Spectral gap of a quantum graph with twelve vertices and 15 wires

The wires are DK of length 1; BE of length 2; AB, AC, DI, EG, FG, GH, HI of length 3; AJ, BD, CE, CF, FH, IL of length 4. The Hamiltonian is −d²/dx², with ψ continuous and outgoing slopes that add up to zero at each vertex, so λ₁ = 0. Bound the gap λ₂. Then enclose the next levels.

Bounds are rounded outwards (lower ones down, upper ones up). Percentages and ratios come from the printed bounds.

Cutting AJ, DK or IL disconnects the graph, so rearrangement compares it only with an interval of the same length 48 (Nicaise): λ₂ ≥ π²/2304 ≥ 0.00428.

From above, take ψ linear on each wire, with A = −7, B = −3, C = −5, D = 5, E = −3, F = 0, G = 0, H = 4, I = 8, J = −10, K = 5, L = 12.

wire | ℓ | ∫ψ′² | ∫ψ | ∫ψ²
AB | 3 | 16/3 | −15 | 79
AC | 3 | 4/3 | −18 | 109
AJ | 4 | 9/4 | −34 | 292
BD | 4 | 16 | 4 | 76/3
BE | 2 | 0 | −6 | 18
CE | 4 | 1 | −16 | 196/3
CF | 4 | 25/4 | −10 | 100/3
DI | 3 | 3 | 39/2 | 129
DK | 1 | 0 | 5 | 25
EG | 3 | 3 | −9/2 | 9
FG | 3 | 0 | 0 | 0
FH | 4 | 4 | 8 | 64/3
GH | 3 | 16/3 | 6 | 16
HI | 3 | 16/3 | 18 | 112
IL | 4 | 4 | 40 | 1216/3
all | 48 | 341/6 | −3 | 4019/3

With its mean removed, λ₂ ≤ (341/6)/(4019/3 − (−3)²/48) = 248/5845 ≤ 0.04243.

On all such functions, ∫ψ′² − 0.042∫ψ² has the diagonal (0.7767, 0.9573, 0.6793, 1.471, 0.9573, 0.6793, 0.874, 0.7767, 0.7767, 0.194, 0.986, 0.194) and the off-diagonals −1.007 for ℓ = 1, −0.514 for ℓ = 2, −0.3543 for ℓ = 3 and −0.278 for ℓ = 4. Of its pivots 0.777, 0.796, 0.485, 1.37, 0.287, 0.343, −0.726, 1.58, 0.681, 0.099, 0.218, 0.00084, one is negative, so these functions' gap exceeds 0.042. The rest of a general ψ vanishes at the vertices, adds its energy without a cross term, and costs at least π²/16. By Cauchy–Schwarz, 1/λ₂ ≤ 1/0.042 + 16/π², so λ₂ ≥ 0.03932. Dividing the wires into equal elements, the same two arguments give:

length | nodes | lower | upper | width/upper | time
1 | 45 | 0.04023 | 0.04041 | 0.45% | 3 ms
1/2 | 93 | 0.040257 | 0.040300 | 0.11% | 5 ms
1/4 | 189 | 0.040263 | 0.040274 | 0.027% | 20 ms
1/8 | 381 | 0.0402647 | 0.0402674 | 0.0067% | 0.1 s

On a wire of length ℓ, a solution of energy k² is fixed by its end values, which allows an exact count. The number of levels below k² is Σ⌊kℓ/π⌋ plus the number of negative Gaussian pivots of the vertex matrix with diagonal Σ cot kℓ and off-diagonals −1/sin kℓ.

Here every kℓ is below π, so only the pivots count.

k | pivots, A to L | count
0.20066 | 3.88, 3.97, 2.42, 6.82, 1.44, 1.71, −3.57, 7.97, 3.40, 0.492, 1.09, 4.1×10⁻⁵ | 1
0.20067 | 3.88, 3.97, 2.42, 6.82, 1.44, 1.71, −3.57, 7.97, 3.40, 0.492, 1.09, −0.00017 | 2

The count alone gives 0.0402644 ≤ λ₂ ≤ 0.0402685, and its lower bound is 9.4 times the first one. The elements' best lower and upper bounds are sharper, so in all 0.0402647 ≤ λ₂ ≤ 0.0402674.

The same count encloses the next levels, here beside Friedlander's lower bound (nπ/96)² and the levels ((n − 1)π/48)² of an interval, which are no bound in general.

n | Friedlander | interval | lower | upper
3 | 0.00963 | 0.0171 | 0.06499 | 0.06501
4 | 0.0171 | 0.0386 | 0.1129 | 0.1130
5 | 0.0267 | 0.0685 | 0.1574 | 0.1575
6 | 0.0385 | 0.107 | 0.2084 | 0.2085
7 | 0.0524 | 0.154 | 0.3058 | 0.3059
8 | 0.0685 | 0.210 | 0.3234 | 0.3235
9 | 0.0867 | 0.274 | 0.4254 | 0.4256
10 | 0.107 | 0.347 | 0.5298 | 0.5299
11 | 0.129 | 0.428 | 0.6048 | 0.6049
12 | 0.154 | 0.518 | 0.8069 | 0.8071